A separable force with a repulsive part

An s wave u(r), with u(0) = 0, has the energy ∫u′² − g(∫Au)² + h(∫Bu)², where A = e^(−r) + e^(−2r), B = e^(−3r), g = 8 and h = 48. Enclose its lowest energy E₀.

Bounds are rounded outwards (lower ones down, upper ones up), and the test's values are rounded towards 1. Gaps and percentages come from the rounded numbers as printed.

Dropping both positive terms, E₀ ≥ −g∫A² = −8(1/2 + 1/3 + 1/3 + 1/4) = −34/3. To keep the kinetic energy, let [·, ·] be the form of the inverse of κ² − d²/dr², so that [e^(−ar), e^(−br)] = 1/((a + b)(a + κ)(b + κ)). By Cauchy–Schwarz, E₀ ≥ −κ² exactly when g([A, A] − [A, B]²/(1/h + [B, B])) ≤ 1.

Without the repulsion, κ = 9/4 passes, as g[A, A] = 8(8/169 + 16/663 + 16/663 + 4/289) = 128288/146523 ≤ 1. So E₀ ≥ −81/16.

At κ = 5/3, [A, A] = 9/128 + 3/88 + 3/88 + 9/484 = 2433/15488, [A, B] = 9/448 + 9/770 = 783/24640 and [B, B] = 3/392. The test gives 8(2433/15488 − (783/24640)²/(67/2352)) ≤ 0.974, so E₀ ≥ −25/9.

At κ = 3/2, [A, A] = 2/25 + 4/105 + 4/105 + 1/49 = 649/3675, [A, B] = 1/45 + 4/315 = 11/315 and [B, B] = 2/243. The test gives 8(649/3675 − (11/315)²/(113/3888)) ≥ 1.077, so E₀ < −9/4.

So −2.78 ≤ E₀ ≤ −2.25, a gap of 20% of the binding energy. Numerically (uncertified) E₀ ≈ −2.628. On the same scale the lower bounds −11.34, −5.07 and −2.78 miss it by 332%, 93% and 5.8%, and the upper by 14%.